Handy–Bessis bounds for a superconducting island with Josephson energy −10 cos φ − 1.2 cos 2φ + 1.6 cos 4φ

A superconducting island has H = 4n² + V in units of its charging energy e²/2C, with V = −10 cos φ − 1.2 cos 2φ + 1.6 cos 4φ. The phase φ has period 2π, and n = −i d/dφ counts Cooper pairs, with no cut-off. V has local minima of −10.1 at φ ≈ ±0.450; a local maximum of −9.60 at φ = 0; a local maximum of 10.4 at φ = π. Bound the lowest level, E₀.

Bounds, including derived ones, are rounded outwards (lower ones down, upper ones up). Widths come from the printed numbers.

The lowest state has no node, so cₜ = ∫ψ cos tφ dφ are the moments of a positive measure. For a test function h, (H − E)h = R with
  R = −4h″ + (−10 cos φ − 1.2 cos 2φ + 1.6 cos 4φ − E)h.
At E = E₀, ∫Rψ dφ = 0. Taking h = cos tφ gives
  0.8cₜ₊₄ − 0.6cₜ₊₂ − 5cₜ₊₁ + [4t² − E]cₜ − 5cₜ₋₁ − 0.6cₜ₋₂ + 0.8cₜ₋₄ = 0
With c₀ = 1, in terms of E, c₁, c₂ and c₃,
  c₄ = 0.625E + 6.25c₁ + 0.75c₂
  c₅ = 6.25 − 4.25c₁ + 1.25Ec₁ + 6.25c₂ − 0.25c₃
  c₆ = (24 + 15E + 350c₁ − 654c₂ + 40Ec₂ + 200c₃)/32
  c₇ = (150 + 125E + 1140c₁ + 30Ec₁ + 500c₂ − 1446c₃ + 40Ec₃)/32
  c₈ = (4944 − 6355E + 100E² − 66350c₁ + 2000Ec₁ − 4546c₂ + 240Ec₂ + 1200c₃)/128

Their Toeplitz matrix must be positive. Where that fails, some h has R > 0, which the integral above forbids at E₀. At E = −8,
  h = 11 + 10 cos φ + cos 2φ
  h″ = −10 cos φ − 4 cos 2φ
  R = 37.4 − cos φ − 38.4 cos 2φ − 3 cos 3φ + 17 cos 4φ + 8 cos 5φ + 0.8 cos 6φ
R is positive, with minimum 1.1 at φ ≈ ±0.530. As h > 0 too, the local energy E + R/h exceeds E, and E₀ > −8 (Barta).
At E = −6.244,
  h = 423.2 + 504 cos φ + 135 cos 2φ + 12.4 cos 3φ − 8 cos 4φ − 4 cos 5φ − cos 6φ
  h″ = −504 cos φ − 540 cos 2φ − 111.6 cos 3φ + 128 cos 4φ + 100 cos 5φ + 36 cos 6φ
  R = 35.0608 − 47.144 cos φ + 25.1 cos 2φ − 7.9744 cos 3φ − 7.232 cos 4φ + 15.784 cos 5φ − 17.444 cos 6φ + 17.32 cos 7φ − 5.8 cos 8φ − 3.2 cos 9φ − 0.8 cos 10φ
R is positive, with minimum 0.61 at φ ≈ ±0.600. Also h > 0, so E₀ > −6.244.
At E = −4.7,
  h = −2 − 4 cos φ − cos 2φ
  h″ = 4 cos φ + 4 cos 2φ
  R = 11.2 − 7.4 cos φ + 0.9 cos 2φ + 4.2 cos 3φ − 2.6 cos 4φ − 3.2 cos 5φ − 0.8 cos 6φ
R is positive, with minimum 0.30 at φ ≈ ±1.20. Here h changes sign at φ ≈ ±1.87. Kept only where h < 0, so that hR < 0, the test function is a trial state of energy below E, so E₀ < −4.7.
At E = −6.215,
  h = −415.6 − 507 cos φ − 133 cos 2φ − 13 cos 3φ + 8 cos 4φ + 4 cos 5φ + cos 6φ
  h″ = 507 cos φ + 532 cos 2φ + 117 cos 3φ − 128 cos 4φ − 100 cos 5φ − 36 cos 6φ
  R = 38.246 − 53.205 cos φ + 33.725 cos 2φ − 27.595 cos 3φ + 20.96 cos 4φ − 17.94 cos 5φ + 19.015 cos 6φ − 17.8 cos 7φ + 5.8 cos 8φ + 3.2 cos 9φ + 0.8 cos 10φ
R is positive, with minimum 1.1 at φ ≈ ±0.282. Here h < 0, so the local energy E + R/h is below E, and E₀ < −6.215.
The table has the best bounds found as more moments are used, each with an exactly checked h. Diagonalization guides the search for E. The interval's width is relative to the first excitation energy, E₁ − E₀ ≈ 8.53.

moments up to | largest parity block | E₀ | width | seconds
harmonic 4 | 3 | [−10.2, 10.5] | 2.4 | 0.04
harmonic 6 | 4 | [−7.3, −5.1] | 0.26 | 0.04
harmonic 8 | 5 | [−6.72, −5.6] | 0.13 | 0.04
harmonic 10 | 6 | [−6.240, −6.219] | 0.0025 | 0.06
harmonic 12 | 7 | [−6.2335, −6.2262] | 8.6×10⁻⁴ | 0.07
harmonic 14 | 8 | [−6.229928, −6.229848] | 9.4×10⁻⁶ | 0.09
harmonic 16 | 9 | [−6.229897, −6.229879] | 2.1×10⁻⁶ | 0.09
harmonic 20 | 11 | [−6.22988795, −6.22988792] | 3.5×10⁻⁹ | 0.2

Perturbation theory about the free island multiplies its lowest state by 1 + h₁ + h₂ + …, with
  h₁ = 2.5 cos φ + 0.075 cos 2φ − 0.025 cos 4φ
  h₂ = (54000 cos φ + 89460 cos 2φ − 800 cos 3φ + 81 cos 4φ − 2448 cos 5φ − 60 cos 6φ + 9 cos 8φ)/115200
Its partial sums, of the terms as rounded, compare with the best bounds on E₀ as follows.

order | energy term | sum | (sum − nearer bound)/(E₁ − E₀)
0 and 1 | 0 | 0 | 0.73
2 | −2513/200 ≈ −12.57 | −12.57 | −0.74
3 | −22473/8000 ≈ −2.81 | −15.38 | −1.1
4 | ≈ 34.02 | 18.64 | 2.9
5 | ≈ 22.62 | 41.26 | 5.6
6 | ≈ −190.69 | −149.43 | −17

Let E* be the lowest level for V = −10 cos φ − 1.2 cos 2φ + 0.8 cos 4φ. With test functions h,
  R = −4h″ + (−10 cos φ − 1.2 cos 2φ + 0.8 cos 4φ − E)h
  0.4cₜ₊₄ − 0.6cₜ₊₂ − 5cₜ₊₁ + [4t² − E]cₜ − 5cₜ₋₁ − 0.6cₜ₋₂ + 0.4cₜ₋₄ = 0
  c₄ = 1.25E + 12.5c₁ + 1.5c₂
  c₅ = 12.5 − 8.5c₁ + 2.5Ec₁ + 12.5c₂ + 0.5c₃
  c₆ = 1.5 + 1.875E + 31.25c₁ − 38.75c₂ + 2.5Ec₂ + 12.5c₃
At E = −6.6,
  h = 250 + 290 cos φ + 80 cos 2φ + 10 cos 3φ − cos 4φ
  h″ = −290 cos φ − 320 cos 2φ − 90 cos 3φ + 16 cos 4φ
  R = 151.6 − 2 cos φ + 40.6 cos 2φ − 27 cos 3φ + 31.4 cos 4φ + 115 cos 5φ + 32.6 cos 6φ + 4 cos 7φ − 0.4 cos 8φ
R is positive, with minimum 2.2 at φ ≈ ±0.613. Also h > 0, so E* > −6.6.
At E = −5.9,
  h = −145 − 185 cos φ − 50 cos 2φ − 7 cos 3φ + cos 4φ
  h″ = 185 cos φ + 200 cos 2φ + 63 cos 3φ − 16 cos 4φ
  R = 99.9 − 19.1 cos φ + 18.4 cos 2φ − 11.3 cos 3φ + 18.9 cos 4φ − 74.8 cos 5φ − 20.6 cos 6φ − 2.8 cos 7φ + 0.4 cos 8φ
R is positive, with minimum 7.0 at φ ≈ ±1.17. Here h < 0, so the local energy E + R/h is below E, and E* < −5.9.
Moments up to harmonic 20 put E* in [−6.24413429, −6.24413428], and E* − E₀ in [−0.01424637, −0.01424633].